Bounds on the magnetization curve of the spin-1/2 Heisenberg antiferromagnet on the Kekulé honeycomb lattice, J = (1, 2/3)

Spins 1/2 sit on the infinite Kekulé honeycomb lattice. Its 2D cell has six sites (A1 to A6), and A6(0,−1) is A6 shifted by (0,−1) cells. Each cell's nine bonds form two symmetry classes:
class 1, J₁ = 1: A1–A2, A1–A4, A2–A3, A3–A6, A4–A5, A5–A6 (making hexagons)
class 2, J₂ = 2/3: A1–A6(0,−1), A2–A5(1,−1), A3–A4(1,0) (making dimers)
H = Σ J Sᵢ·Sⱼ − h Σ Sᶻᵢ counts each bond once, with ħ = 1. Bound the ground-state energy per site e at every h ≥ 0, and the field h* at which all spins become polarized.

Decimal bounds and ranges are rounded outwards (lower ends down, upper ends up). Gaps and the trial energy's size come from the rounded bounds.

Let c₁, c₂ be the mean of ⟨S·S⟩ over each class, and m that of ⟨Sᶻ⟩. Then e = c₁ + (1/3)c₂ − hm. A piece with total spin T has Tᶻ ≤ T, so any rising line under its levels, plotted against T, is an operator inequality in Tᶻ. Averaged over the piece's symmetry copies, it holds for these means in any state. S₁, S₂, … are a piece's spins as listed, and a sum of spins shares its letter with its quantum number.

The bond A1–A2 has levels −3/4, 1/4 at T = 0, 1, so c₁ ≥ max[−3/4, 2m − 3/4].
The bond A1–A6(0,−1) likewise gives c₂ ≥ max[−3/4, 2m − 3/4].
(a) On the three-arm star {A1, A2, A4, A6(0,−1)}, K = S₂+S₃+S₄ and T = S₁+K give S₁·K = (1/2)T(T+1) − (1/2)K(K+1) − 3/8. Its lowest level for each T is −3/4, −5/4, 3/4 at T = 0, 1, 2, and Tᶻ averages to 4m. So
  2c₁ + c₂ ≥ max[−5/4, 8m − 13/4].
(b) On the two-arm star {A1, A2, A4}, K = S₂+S₃ and T = S₁+K give S₁·K = (1/2)T(T+1) − (1/2)K(K+1) − 3/8. Its lowest level for each T is −1, 1/2 at T = 1/2, 3/2, and Tᶻ averages to 3m. So
  2c₁ ≥ max[−1, (9/2)m − 7/4].

Minimizing e under these, with c₁ ≤ 1/4, c₂ ≤ 1/4 and |m| ≤ 1/2, gives a broken line:
h | optimal c₁, c₂ | optimal m | e ≥
0 to 2/3 | −1/2, −1/4 | 1/8 | −7/12 − (1/8)h
2/3 to 8/3 | −5/12, −5/12 | 1/6 | −5/9 − (1/6)h
above 8/3 | 1/4, 1/4 | 1/2 | 1/3 − (1/2)h
As e is concave in h, and its slope is at least −1/2, only the corners need proof, each by a positive combination of the inequalities:
  h = 0: e = (1/3)(2c₁ + c₂) + (1/3)c₁ ≥ −5/12 − 1/6 = −7/12
  h = 2/3: e = (1/3)(c₁ − 2m) + (1/3)(2c₁ + c₂) ≥ −1/4 − 5/12 = −2/3
  h = 8/3: e = (c₁ − 2m) + (1/3)(c₂ − 2m) ≥ −3/4 − 1/4 = −1

Trial states give upper bounds. In the cone state the spins have azimuth 0° at A1, 180° at A2, 0° at A3, 180° at A4, 0° at A5, 180° at A6 in every cell, and one polar angle θ. So e ≤ −(1/3) sin²θ + (1/3) cos²θ − (1/2)h cos θ, which is least at cos θ = (3/8)h, up to 1.
State 1 has A1, A3 and A5 down and the rest up: c₁ = −1/4, c₂ = −1/4 and m = 0, so e ≤ −1/3.
State 2 has all spins up: c₁ = 1/4, c₂ = 1/4 and m = 1/2, so e ≤ 1/3 − (1/2)h.

The pieces are added one at a time below. Gaps are relative to 0.333, the size of the trial energy at h = 0. The last column is what the inequalities allow once e is at most the trial energy, before that is rounded.
h | e ≥ from bonds | with (a) | with (b) | e ≤ | gap | m over its saturated value
0 | −1.000 | −0.667 | −0.584 | −0.333 (state 1) | 75% | ≤ 0.50
0.5 | −1.000 | −0.667 | −0.646 | −0.356 (cone) | 87% | ≤ 0.60
1 | −1.000 | −0.723 | −0.723 | −0.427 (cone) | 89% | ≤ 0.69
1.5 | −1.000 | −0.806 | −0.806 | −0.544 (cone) | 79% | ≤ 0.79
2 | −1.000 | −0.889 | −0.889 | −0.708 (cone) | 54% | 0.12 to 0.88
2.5 | −1.000 | −0.973 | −0.973 | −0.919 (cone) | 16% | 0.27 to 0.97

Above h = 8/3 the lower bound equals the polarized state's energy, so h* ≤ 8/3 < 2.667. The cone is lower than that state up to h = 8/3. So h* = 8/3 exactly.